Weighted Anderson clusters for the spin-(½, 1) Heisenberg ladder with unequal legs

Each cell n ∈ ℤ has spins aₙ and bₙ of lengths ½ and 1 (ħ = 1), and

H = Σₙ [aₙ·aₙ₊₁ + 0.5 bₙ·bₙ₊₁ + 0.25 aₙ·bₙ].

Bound the ground-state energy per cell, e, by sharing each coupling among its copies in a finite cluster, equally and then optimally.

Gaps and percentage ranges come from the printed, rounded bounds, and the ranges are rounded outwards (lower ends down, upper ends up).

If the translates of K add up to H, then e is at least K's lowest level. All bounds are verified and rounded outwards. On the consecutive sites a₁, b₁, a₂, b₂ (written a₁…b₂), equal shares give

K = a₁·a₂ + (1/2) b₁·b₂ + (1/8) (a₁·b₁ + a₂·b₂).

For total spin 0, with a₁ + b₁ of length ½ or 3/2, the matrix is [[−1, −√2/2], [−√2/2, −9/8]]. The sectors of K begin at −(17 + √129)/16 ≈ −1.7724 for total spin 0 (2 multiplets), −1.277 for 1 (4), −0.3125 for 2 (3) and 0.875 for 3 (1). So e ≥ −1.773.

On a₁…b₃, equal shares give

K = (1/2) (a₁·a₂ + a₂·a₃) + (1/4) (b₁·b₂ + b₂·b₃) + (1/12) (a₁·b₁ + a₂·b₂ + a₃·b₃).

The sectors of K begin at −1.361 for total spin ½ (13 multiplets), −1.224 for 3/2 (17), −0.732 for 5/2 (12), 0 for 7/2 (5) and 0.875 for 9/2 (1). So e ≥ −1.361.

The lowest multiplet has ⟨a₁·b₁⟩ = −0.59, ⟨a₂·b₂⟩ = −0.30 and ⟨a₃·b₃⟩ = −0.59. To first order, moving part of a positive coupling to a copy with a higher mean raises the level. Optimizing and rounding gives

K = 0.5 a₁·a₂ + 0.5 a₂·a₃ + 0.25 b₁·b₂ + 0.25 b₂·b₃ − 0.05 a₁·b₁ + 0.35 a₂·b₂ − 0.05 a₃·b₃.

The sectors of K begin at −1.309 for total spin ½, −1.297 for 3/2, −0.953 for 5/2, −0.278 for 7/2 and 0.875 for 9/2. So e ≥ −1.309. This cluster's −1.307 in the table below uses the shares before rounding.

Matrix-product states of bond dimension χ give e ≤ −1.033 (χ = 2), −1.183 (χ = 4), −1.197 (χ = 8), −1.207 (χ = 16), −1.209 (χ = 32) and −1.210 (χ = 48). For 10 of the 15 clusters tried, picked by their results, the table has the lower bound with equal shares, that level's total spin, and the bound with optimized shares. A gap is the distance to −1.210 as a fraction of |e| ≈ 1.210.

cluster | spins | states | equal shares | total spin | gap | optimized | gap | time
a₁…b₂ | 4 | 36 | −1.773 | 0 | 47% | −1.773 | 47% | 0.01 s
b₁…b₃ | 5 | 108 | −1.524 | 1 | 26% | −1.524 | 26% | 0.02 s
a₁…b₃ | 6 | 216 | −1.361 | ½ | 12% | −1.307 | 8.0% | 0.04 s
a₁…a₄ | 7 | 432 | −1.336 | 1 | 10% | −1.299 | 7.4% | 0.1 s
a₁…b₄ | 8 | 1296 | −1.359 | 0 | 12% | −1.295 | 7.0% | 0.3 s
a₁…a₅ | 9 | 2592 | −1.314 | ½ | 8.6% | −1.272 | 5.1% | 0.4 s
b₁…b₅ | 9 | 3888 | −1.312 | 1 | 8.4% | −1.268 | 4.8% | 0.4 s
a₁…b₅ | 10 | 7776 | −1.298 | ½ | 7.3% | −1.250 | 3.3% | 1 s
b₁…a₆ | 10 | 7776 | −1.277 | 3/2 | 5.5% | −1.250 | 3.3% | 1 s
a₁…a₆ | 11 | 15552 | −1.283 | 1 | 6.0% | −1.245 | 2.9% | 3 s

So −1.245 ≤ e ≤ −1.210. The lower bound comes from the row a₁…a₆, whose shares are listed below. On a₁…a₅ optimizing gains 0.042. With the rest kept equal, reweighting aₙ·aₙ₊₁ alone recovers 28% of the unrounded gain; bₙ·bₙ₊₁ alone, 35%; aₙ·bₙ alone, 18% (separate gains need not add up).

On a₁…a₆, the rounded shares below, listed from left to right, prove e ≥ −1.245. At the optimum, some state of the lowest level gives all copies of a term one mean. The means are uncertified.

term | copies' means at equal shares | new shares | common mean at the optimum | trial state
aₙ·aₙ₊₁ | −0.57, −0.34, −0.50, −0.32, −0.60 | 0.09, 0.27, 0.34, 0.23, 0.07 | −0.438 | −0.420
bₙ·bₙ₊₁ | −1.57, −1.31, −1.31, −1.56 | 0.08, 0.17, 0.17, 0.08 | −1.404 | −1.364
aₙ·bₙ | −0.50, −0.36, −0.41, −0.37, −0.34 | −0.01, 0.06, 0.1, 0.09, 0.01 | −0.417 | −0.434

The classical energy is −0.875, so fluctuations deepen it by 38.2 to 42.3%. Linear spin-wave theory gives −1.1785, above [−1.245, −1.210].

With coupling J on aₙ·bₙ, the cluster a₁…b₃ has these rounded best shares. The upper bounds use χ ≤ 16.

J | equal-share bound | shares of aₙ·aₙ₊₁ | bₙ·bₙ₊₁ | aₙ·bₙ | e ≥ | e ≤
0.125 | −1.302 | 0.5, 0.5 | 0.25, 0.25 | −0.04, 0.205, −0.04 | −1.268 | −1.161
0.375 | −1.427 | 0.5, 0.5 | 0.25, 0.25 | 0, 0.375, 0 | −1.379 | −1.269
0.5 | −1.499 | 0.5, 0.5 | 0.25, 0.25 | 0, 0.5, 0 | −1.448 | −1.341
0.75 | −1.661 | 0.5, 0.5 | 0.25, 0.25 | 0, 0.75, 0 | −1.616 | −1.509